The mixture A₂₀B in a one-dimensional trap, with Gaussian forces

20 bosons A of mass 4 and one particle B of mass 1 move in ℝ, each with p²/2m + ½mx² (ħ = ω = 1). A pair at distance r has V = 0 for AA and V = −0.8 exp(−r²) for AB. E is the ground-state energy.

Bounds, including those on the pairs' levels, are rounded outwards (lower ones down, upper ones up). The gap and percentages come from the printed numbers.

The total mass is 80 + 1 = 81. Post's identity makes H − 1/2 a sum of pair terms ½wp² + ½kr² + V, with k = mm′/81 and w = (m + m′)²/(81mm′). Bazley's projection certifies their levels.
pair | number | k | w | √(wk) | first order | level ≥
AA | 190 | 16/81 | 4/81 | 0.09877 | 0.0494 + 0 | 0.0493
AB | 20 | 4/81 | 25/324 | 0.06173 | 0.0309 − 0.5333 | −0.6357
So E ≥ 0.5 + 190 × 0.0493 − 20 × 0.6357 = −2.8470.

The internal kinetic energy of A₂₀ can be reshared, since any normalized mix of pᵢ − P/N, pⱼ − P′/N′ and two species' relative momentum is conjugate to r, with P and P′ their total momenta. A share s from N bosons of total mass M gives like pairs w = 4s/M, and n unlike pairs √w = Σ√(s(N − 1)²/Mn) + √((M + M′)²/81MM′n). A gives 0.81 (was 80/81) to AA and 0.19 (was 1/81) to AB (0.25 s to optimize).
pair | w, rounded down | √(wk) | first order | level ≥
AA | 0.81 × 1/20 ≥ 0.040500 | 0.08944 | 0.0447 + 0 | 0.0447
AB | [√(0.19 × 361/1600) + √(81/1600)]² ≥ 0.18666 | 0.09601 | 0.0480 − 0.4662 | −0.5564
Now E ≥ 0.5 + 190 × 0.0447 − 20 × 0.5564 = −2.1350.

From above take exp(−½Σar²), with a = 0.21 for AA and 0.22 for AB. A pair has ⟨r²⟩ = (1/2)R and ⟨exp(−r²)⟩ = (1 + R)^(−1/2), where R is its resistance in a network of conductances a. Modes within A have stiffness 20 × 0.21 + 1 × 0.22 = 4.42. Energies are rounded up.
pair | R | (1/4)a(1/m + 1/m′) | (1/4)kR | ⟨V⟩ | all such pairs
AA | 2/4.42 ≈ 0.4525 | 0.026250 | 0.022346 | 0 | 9.233240
AB | (19/20)/4.42 + 1/4.400 ≈ 0.442205 | 0.068750 | 0.005460 | −0.666156 | −11.838920
With the centre of mass, E ≤ −2.1056.

So −2.1350 ≤ E ≤ −2.1056. The gap 0.0294 is 0.22% of the trial state's Σ|⟨V⟩| = 13.3, and resharing closed 96% of Post's. Gaussians of the unrounded widths overshoot the reshared levels by totals of 0.0042 for AA and 0.0247 for AB, leaving 0.0005 for the trial state's extra kinetic energy and rounding.

Changing only AB gives:
V for AB | A's share to AB | Post | reshared | upper
0.8 exp(−r²) | 0.061 | 13.605 | 13.709 | 17.252
−0.4 exp(−r²) | 0.1 | 4.157 | 4.421 | 4.448
−1.6 exp(−r²) | 0.34 | −17.413 | −15.727 | −15.685